Torsional levels of ethylcyclopropane

Let φ be the H–C–C–C dihedral angle of ethylcyclopropane (SMILES CCC1CC1). In cm⁻¹, on 2π-periodic functions,

H = −(d/dφ)F(d/dφ) + V, F = 1.29 − 0.07 cos φ,
V = 766 − 224 cos φ + 94 cos 2φ + 572 cos 3φ + 22 cos 4φ − 46 cos 5φ.

V was fitted to MP2/def2-TZVP energies along a relaxed scan (rms error 20 cm⁻¹), and F to the inverse reduced moment of inertia; the rounded numbers define H. Let E₀ < E₁ < … be the levels whose states are even in φ. Bound the ground level E₀ and the spacings above it, and find what they prove about the shape of ethylcyclopropane. All claims are about this model, not about experiment.

Bounds, including derived ones, the tabulated min U and any figure marked "at least" or "at most", are rounded outwards (lower ones down, upper ones up). Percentages come from the printed numbers.

Between 0° and 180°, V peaks at 0° (1184.0) and 121° (1415.6). The well at 61° has V = 0.322 and V″ = 6254.12, so its harmonic quantum is √(2·1.25590·6254.12) = 125.336 and its harmonic ground level 62.990. The well at 180° has V = 580.000 and V″ = 3046.00, so its harmonic quantum is √(2·1.36000·3046.00) = 91.023 and its harmonic ground level 625.512.

For any S(φ), Barta's inequality with exp S gives E₀ ≥ min U, where U = V − (FS′)′ − FS′². A cosine series S makes U a polynomial in cos φ, whose minimum is checked by Sturm's theorem.

S = 17.5 cos φ − 8.9 cos 2φ gives U ≈ 353.2 + 217.5 cos φ + 244.4 cos 2φ + 161.1 cos 3φ + 237.3 cos 4φ − 51.5 cos 5φ, with the minima 34.2 at 60° and 35.1 at 138°.

S = 4.906 cos φ − 2.792 cos 2φ − 4.505 cos 3φ gives a U with the minima 61.03 at 56°, 61.03 at 67° and 613 at 180°.

S = 16.778 cos φ − 10.3525 cos 2φ − 1.467 cos 3φ − 0.8106 cos 4φ gives a U with the minima 61.401 at 55°, 61.406 at 67° and 61.464 at 143°.

cosines in S | best min U found | distance to the upper bound 62.141618, relative to the zero-point energy 61.8 | time
1 | 0.3 | 100% | 60 ms
2 | 34.2 | 45% | 90 ms
3 | 61.0 | 1.8% | 100 ms
4 | 61.40 | 1.2% | 200 ms
6 | 62.089 | 0.085% | 400 ms
8 | 62.1364 | 0.0084% | 500 ms
12 | 62.14134 | 0.00045% | 1.1 s

Excited levels need another argument. Keep cos mφ for m ≤ M. Within the omitted waves H ≥ 1.22m², and only the first 5 of them couple back, so a finite matrix bounds every level from below. That floor passes E₅ only from m ≈ √(625.2/1.22) = 22.6. The upper ends are Ritz values, and the results after this table use M = 48. Rows that would repeat the one above are left out.

M | E₀ | E₅ | time
12 | [6, 67] | [311, 789] | 10 ms
18 | [61.91, 62.25] | [459, 626] | 10 ms
24 | [62.1408, 62.1424] | [560, 626] | 20 ms
30 | [62.141616, 62.141620] | [625.168644, 625.168645] | 30 ms
36 | [62.141617, 62.141618] | [625.168644, 625.168645] | 40 ms

In this table Barta's bound with 4 cosines is passed at M = 18. The lowest harmonic level, 62.990, is too high by at least 0.84.

With E₁ in [183.9589, 183.9590], the spacing E₁ − E₀ is 121.81 to 121.82. The same truncation works in the other sector, where the bounds are subtracted before rounding. Among sin mφ, the lowest level is at most 3×10⁻⁹ above E₀. E₀ is about 1121.9 below the lowest peak, at 0°.

Which levels belong to the well at 180°? A Ritz vector's residual, over the certified distance to the neighbouring levels, bounds the error in any probability (Davis–Kahan), here by 3×10⁻⁶. The weights from 121° to 180°, with its symmetric images, are:

level | energy | weight
E₀ | [62.141617, 62.141618] | ≤ 0.001
E₁ | [183.9589, 183.9590] | ≤ 0.001
E₂ | [302.1542, 302.1543] | ≤ 0.001
E₃ | [416.5929, 416.5930] | ≤ 0.001
E₄ | [527.1162, 527.1163] | ≤ 0.001
E₅ | [625.168644, 625.168645] | ≥ 0.999

So E₅ is the first of these levels to lie mostly in that range, and it is below the well's rim, 1415.6. That conformer of ethylcyclopropane is 563.02 to 563.03 cm⁻¹ above the ground level. Against the well at 61°, the minima alone would say 579.68, and the harmonic levels 562.52.

Gaps and ratios use the printed bounds unless stated. Intermediate decimals and uncertified values are each rounded from full precision, but the harmonic levels and the differences between wells use the printed ones.